Extended Bose–Hubbard model on the stacked honeycomb lattice at fixed chemical potential: moment bootstrap

Each site of the infinite stacked honeycomb lattice (honeycomb layers directly above one another) holds any number of bosons, n = b†b. A site has 3 in-plane bonds and 2 interlayer bonds.
H = −Σ_in-plane (b_i†b_j + h.c.) − 0.1 Σ_interlayer (b_i†b_j + h.c.) + 3 Σ_in-plane n_i n_j + 0.3 Σ_interlayer n_i n_j + 5 Σ n_i(n_i − 1) − 9 Σ n_i.
Bound e, the lowest energy per site over all particle numbers.

Bounds and proved ranges are rounded outwards (lower ends down, upper ends up). Gaps come from the rounded bounds.

For a first lower bound, dropping (b_i − b_j)†(b_i − b_j) ≥ 0 and n_i n_j ≥ 0 from every bond leaves 5n(n − 1) − 12.2n on each site. For n = 0, 1, 2, … this convex function starts 0, −12.2, −14.4, −6.6, 11.2, so e ≥ −14.4.

Trial states give the upper bounds −5.15 from a mean-field product with ⟨n⟩ = 0.60 to 0.98 and |⟨b⟩| = 0.68 to 0.74; −5.37 from a product of clusters of 4 sites.

The bootstrap works with the moments of a large periodic lattice's ground state, which stays a ground state when averaged over the space group, complex conjugation and the global phase. Let 1 be a neighbour of site 0 across an in-plane bond and 2 be a neighbour across an interlayer bond, and average over the choices. Then
e = −9⟨n⟩ + 5⟨b†²b²⟩ − 3⟨b₀†b₁⟩ − 0.2⟨b₀†b₂⟩ + (9/2)⟨n₀n₁⟩ + 0.3⟨n₀n₂⟩.
Minimizing this under constraints that the ground state obeys gives a lower bound. For any operators O, the matrix ⟨O†O′⟩ is positive (positivity), and ⟨[H, O]⟩ = 0 (stationarity). As no O can lower the energy, the matrix G(O, O′) = ½⟨O†[H, O′] + O′†[H, O]⟩ is positive too (stability). For example,
G(b, b) = 9⟨n⟩ − 10⟨b†²b²⟩ + 3⟨b₀†b₁⟩ + 0.2⟨b₀†b₂⟩ − 9⟨n₀n₁⟩ − 0.6⟨n₀n₂⟩
G(b†, b†) = −9 + 20.6⟨n⟩ + 10⟨b†²b²⟩ − 3⟨b₀†b₁⟩ − 0.2⟨b₀†b₂⟩ + 9⟨n₀n₁⟩ + 0.6⟨n₀n₂⟩
G(n, n) = 3⟨b₀†b₁⟩ + 0.2⟨b₀†b₂⟩
G(b², b²) = 8⟨b†²b²⟩ − 20⟨b†³b³⟩ + 6⟨b₀†²b₀b₁⟩ + 0.4⟨b₀†²b₀b₂⟩ − 18⟨b₀†²b₁†b₀²b₁⟩ − 1.2⟨b₀†²b₂†b₀²b₂⟩
G(b†b², b†b²) = −⟨b†²b²⟩ − 21⟨b†³b³⟩ − 10⟨b†⁴b⁴⟩ + 6⟨b₀†²b₀b₁⟩ + 0.4⟨b₀†²b₀b₂⟩ − 9⟨b₀†²b₁†b₀²b₁⟩ − 0.6⟨b₀†²b₂†b₀²b₂⟩ + 3⟨b₀†³b₀²b₁⟩ + 0.2⟨b₀†³b₀²b₂⟩ − 9⟨b₀†³b₁†b₀³b₁⟩ − 0.6⟨b₀†³b₂†b₀³b₂⟩
G(b†², b†²) = −16 + 126.4⟨n⟩ + 112⟨b†²b²⟩ + 20⟨b†³b³⟩ − 12⟨b₀†b₁⟩ − 0.8⟨b₀†b₂⟩ + 72⟨n₀n₁⟩ + 4.8⟨n₀n₂⟩ − 6⟨b₀†²b₀b₁⟩ − 0.4⟨b₀†²b₀b₂⟩ + 18⟨b₀†²b₁†b₀²b₁⟩ + 1.2⟨b₀†²b₂†b₀²b₂⟩
G(b, b†b²) = −⟨b†²b²⟩ − 10⟨b†³b³⟩ + 3⟨b₀†²b₀b₁⟩ + 0.2⟨b₀†²b₀b₂⟩ − 9⟨b₀†²b₁†b₀²b₁⟩ − 0.6⟨b₀†²b₂†b₀²b₂⟩

The first rung is positivity for the operators 1, b₀², b₀³, and b, b† and n on site 0 and its 5 neighbours. Later rungs add stationarity and stability, which grow with the moments in use, and these groups of operators with their adjoints (not counting any that the first rung has):
hops (10 operators): b_i†b_j, n_j on bonds at site 0
far (28 operators): b within two steps
cubics (52 operators): b_i, n_i b_i, n_i b_j, b_i†b_j² on the hops' bonds
pairs (21 operators): b_i², b_i b_j there
quartics (31 operators): b_i†²b_i², b_i†²b_i b_j, n_i n_j there
integers: ⟨O†(n₀ − m)(n₀ − m − 1)O′⟩ is positive, for m = 0…3 and O of degree 2 or less
Each dual certificate is checked in interval arithmetic. Its residual is controlled by a priori bounds ⟨b†ᵏbᵏ⟩ ≤ 2.3, 2.8, 2.3, 1.4, … for k = 1, 2, …, which follow from G(bᵏ, bᵏ) ≥ 0.

Each row keeps the earlier constraints. Where there was a choice, the first column shows the gap that each candidate would leave, and the best was taken. Gaps to −5.37 are relative to the size of the best trial state's hopping energy, which is 1.81.
gap if added | added | moments | largest matrix | e ≥ | gap | seconds (other candidates excluded)
– | first rung | 13 | 7 | −7.53 | 119% | 0.03
– | stationarity and stability | 37 | 7 | −7.53 | 119% | 0.04
hops 47%, far 119%, cubics 71%, pairs 119%, quartics 119%, integers 119% | hops | 144 | 17 | −6.22 | 47% | 0.1
far 47%, cubics 38%, pairs 39%, quartics 39%, integers 47% | cubics | 182 | 32 | −6.06 | 38% | 0.2
far 38%, pairs 37%, quartics 35%, integers 38% | quartics | 913 | 48 | −6.01 | 35% | 3
far 32%, pairs 35%, integers 35% | far | 1360 | 48 | −5.95 | 32% | 8
pairs 31%, integers 31% | integers | 1360 | 48 | −5.93 | 31% | 8
– | pairs | 1360 | 48 | −5.93 | 31% | 8
The last rung has 86 stationarity equations. Its gap is 44% without hops, 39% without stability, 36% without quartics, 35% without cubics, 34% without far and still 31% without any one of integers, pairs or stationarity.

Some optimal moments of the first and last rungs follow. They are uncertified, and quantities at an optimum use their unrounded values. Extremizing a moment on the last rung, with the energy held below the best trial state's, proves a range for it. A dash marks a first-rung moment that isn't in e, or a range that wasn't calculated.
moment | first rung | last rung | proved range
⟨n⟩ | 0.89 | 0.81 | 0.60 to 0.98
⟨b†²b²⟩ | 0.00 | 0.19 | 0.02 to 0.65
⟨b₀†b₁⟩ | 0.89 | 0.60 | 0.23 to 0.76
⟨b₀†b₂⟩ | 0.885 | 0.346 | –
⟨n₀n₁⟩ | 0.683 | 0.475 | –
⟨b†³b³⟩ | – | 0.022 | –
At the last optimum, G(b, b†b²)² ≤ G(b, b) G(b†b², b†b²) reads 0.0343² ≤ 2.68 × 0.513. The density is strictly between 0 and 1, which excludes a Mott insulator of integer filling. In all, −5.93 ≤ e ≤ −5.37.

With stationarity, stability, hops, cubics and quartics added, at other chemical potentials:
coefficient of Σ n | e ≥ | trial state's e | ⟨n⟩
−4 | −2.58 | −2.11 | 0.36 to 0.74
−13/2 | −4.14 | −3.55 | 0.46 to 0.87
−23/2 | −8.21 | −7.54 | 0.72 to 1.12
−14 | −10.73 | −10.04 | 0.85 to 1.25